The magnetization curve of the spin-1 Heisenberg ladder with unequal legs

Each cell n ∈ ℤ has spins aₙ and bₙ of length 1 (ħ = 1), and

H = H₀ − h Sᶻ_total, with H₀ = Σₙ [aₙ·aₙ₊₁ + 0.5 bₙ·bₙ₊₁ + 0.25 aₙ·bₙ].

Bound M, the ground state's Sᶻ per cell, for h ≥ 0.

Bounds on energies, M and h are rounded outwards (lower ones down, upper ones up). Widths come from the printed bounds.

Let e(h) be the ground-state energy per cell. At h = 2.4, the translates of

K = 0.5 a₁·a₂ + 0.5 a₂·a₃ + 0.5 b₁·b₂ + 0.25 a₂·b₂ − 0.5 aᶻ₁ − 1.4 aᶻ₂ − 0.5 aᶻ₃ − 0.75 bᶻ₁ − 1.65 bᶻ₂

add up to H. The lowest sectors of K begin at −3.662 for total Sᶻ = 1 (45 states), −3.862 for 2 (30), −3.8844 for 3 (15) and −3.708 for 4 (5). So e(2.4) ≥ −3.885.

Below, L ≤ e comes in the same way from clusters of up to seven spins, with optimized weights. These are separate certificates, which are not printed, and L(2.4) = −3.8 improves on the bound from K. A matrix-product state with ⟨H₀⟩ ≤ ε and magnetization m (both rounded safely) gives e ≤ U = ε − hm, rounded up. Reversing all spins shows that M ≥ 0 for h > 0. A ground state at h is a trial state at h′, so (h′ − h)M ≤ U(h) − L(h′), and the best h′ on each side gives the last column. A cluster certificate proves M = 2 for h > 4.281.

h | ε | m | U | L | proved M
0 | −2.2459 | 0 | −2.2459 | −2.377 | within ±0.34
0.4 | −2.2105 | 0.1612 | −2.2749 | −2.411 | 0 to 0.53
0.8 | −2.0824 | 0.3735 | −2.3812 | −2.517 | 0.005 to 0.74
1.2 | −1.8522 | 0.6032 | −2.576 | −2.698 | 0.20 to 0.95
1.6 | −1.5168 | 0.8426 | −2.8649 | −2.966 | 0.43 to 1.17
2 | −1.0787 | 1.0859 | −3.2505 | −3.331 | 0.71 to 1.38
2.4 | −0.5711 | 1.3173 | −3.7326 | −3.8 | 1.00 to 1.54
2.8 | −0.1502 | 1.4801 | −4.2944 | −4.362 | 1.23 to 1.66
3.2 | 0.219 | 1.6033 | −4.9115 | −4.96 | 1.38 to 1.77
3.6 | 0.589 | 1.7123 | −5.5752 | −5.621 | 1.53 to 1.85
4 | 1.0217 | 1.8259 | −6.2819 | −6.321 | 1.65 to 1.93
4.4 | 1.75 | 2 | −7.05 | −7.05 | 2

The trial magnetization rises at every step of this grid until it saturates.

At h = 2, the rows 1.6 and 2.4 give (−2.966 + 3.2505)/0.4 ≤ M ≤ (−3.2505 + 3.8)/0.4. That interval depends on the cluster (a run of sites in the order a₁, b₁, a₂, …) as follows. The row a₁…a₃ beats the −3.885 of K on the same cluster, because K has simple weights in place of the optimal ones.

best of up to three clusters of each length, by the sum of both L | L(1.6) | L(2.4) | M(2) | width, as a part of saturation | time
a₁…b₂ | −3.369 | −4.023 | 0 to 1.94 | 97% | 0.05 s
a₁…a₃ | −3.089 | −3.88 | 0.40 to 1.58 | 59% | 0.1 s
a₁…b₃ | −3.017 | −3.87 | 0.58 to 1.55 | 49% | 0.3 s
first table (up to 7 spins) | −2.966 | −3.8 | 0.71 to 1.38 | 34% | 1 s

The rounded table can't prove an exactly flat plateau, but it limits how wide one can be. A state of magnetization M has ⟨H₀⟩ ≥ L + hM for every row of the first table. To be a ground state it must lie at or below every trial energy, which is possible only between the fields listed here for chosen values of M.

M | ⟨H₀⟩ ≥ | lowest h | highest h
0 | −2.377 | 0 | (−2.0824 + 2.377)/0.3735 ≤ 0.79
1 | −1.331 | (−1.331 + 1.8522)/(1 − 0.6032) ≥ 1.31 | (−0.5711 + 1.331)/(1.3173 − 1) ≤ 2.40